A Delsarte–Yudin test of the axes through a cyclic code of length 51 and dimension 10 over GF(2) as a ground state of 1/(r² + 1) on ℝP⁵⁰

N = 1024 undirected axes in ℝ⁵¹ act as classical particles. Two at an angle θ have the distance r = sin θ. The energy E sums 1/(r² + 1) over all 523776 pairs, and E₀ is its minimum. The candidate is the axes through the sequences of length 51 over GF(2) that obey the linear recurrence with characteristic polynomial z¹⁰ + z⁹ + z⁸ + z⁶ + 1, with each symbol replaced by ±1 and the whole vector normalized.

Bounds are rounded outwards (lower ones down, upper ones up). Unlike other decimals, differences from a bound (also as percentages) use its printed value, and shares of the slack are rounded so that they add up.

Words that differ in w places have the inner product 1 − (2/51)w. The code is linear, and listing it gives each word's partners as 51 at w = 18, 204 at w = 22, 204 at w = 24, 306 at w = 26, 204 at w = 30, 51 at w = 32, 3 at w = 34. For axes these inner products are squared.

With t = cos²θ, a pair has f(t) = 1/(2 − t). The zonal polynomials of ℝP⁵⁰ are P₁ = (51t − 1)/50, P₂ = (2915t² − 318t + 3)/2600, P₃ = (12331t³ − 3135t² + 165t − 1)/9360, … Decimals are calculated from unrounded values, and then rounded.
t | partners n | f | P₁ | P₂ | P₃
1/2601 | 306 | 2601/5201 | −1/51 | 7489/6765201 | −0.00010011
1/289 | 204 | 289/577 | −7/425 | 0.00074406 | −4.9796×10⁻⁵
49/2601 | 204 | 2601/5153 | −1/1275 | −0.00075239 | 0.00011520
9/289 | 204 | 289/569 | 1/85 | −8511/5428865 | 0.00015710
169/2601 | 51 | 2601/5033 | 59/1275 | −0.0020599 | −1.4083×10⁻⁵
25/289 | 51 | 289/553 | 29/425 | −0.0010366 | −0.00023548
1/9 | 3 | 9/17 | 7/75 | 37/26325 | −203/426465
So E/N = ½ Σ n f = 258.19338. The candidate's structure factors S_k = 1 + Σ n P_k are S₁ = 0, S₂ = 0.86352, S₃ = 1.0006, so it's a 1-design. Any configuration's S_k are sums of squares, and for h = Σ c_k P_k,
2E/N = 1024c₀ − h(1) + Σ n (f − h) + Σ_(k≥1) c_k S_k.
A bound needs h ≤ f and c₁, c₂, … ≥ 0.

With S₁ = 0 the 1023 partners have the mean t = 973/52173, so Jensen's inequality suggests a tangent nearby. At t = 1/50, f = 50/99 and f′ = 2500/9801, so the tangent is h = 252400/499851 + (125000/499851) P₁. The slack f − h = (2500/9801)(t − 1/50)²/(2 − t) is nonnegative on [0, 1). Hence E₀/N ≥ (1024c₀ − h(1))/2 = (1024 × 252400/499851 − 7400/9801)/2, and
258.1571 ≤ E₀/N ≤ 258.1934.

These bounds differ by 0.0363, which is 26% of the 0.138 saved over random positions. Of the slack, 20.7% comes from t = 1/2601, 9.8% from t = 1/289, 0.1% from t = 49/2601, 4.5% from t = 9/289, 18.8% from t = 169/2601, 41.5% from t = 25/289 and 4.6% from t = 1/9.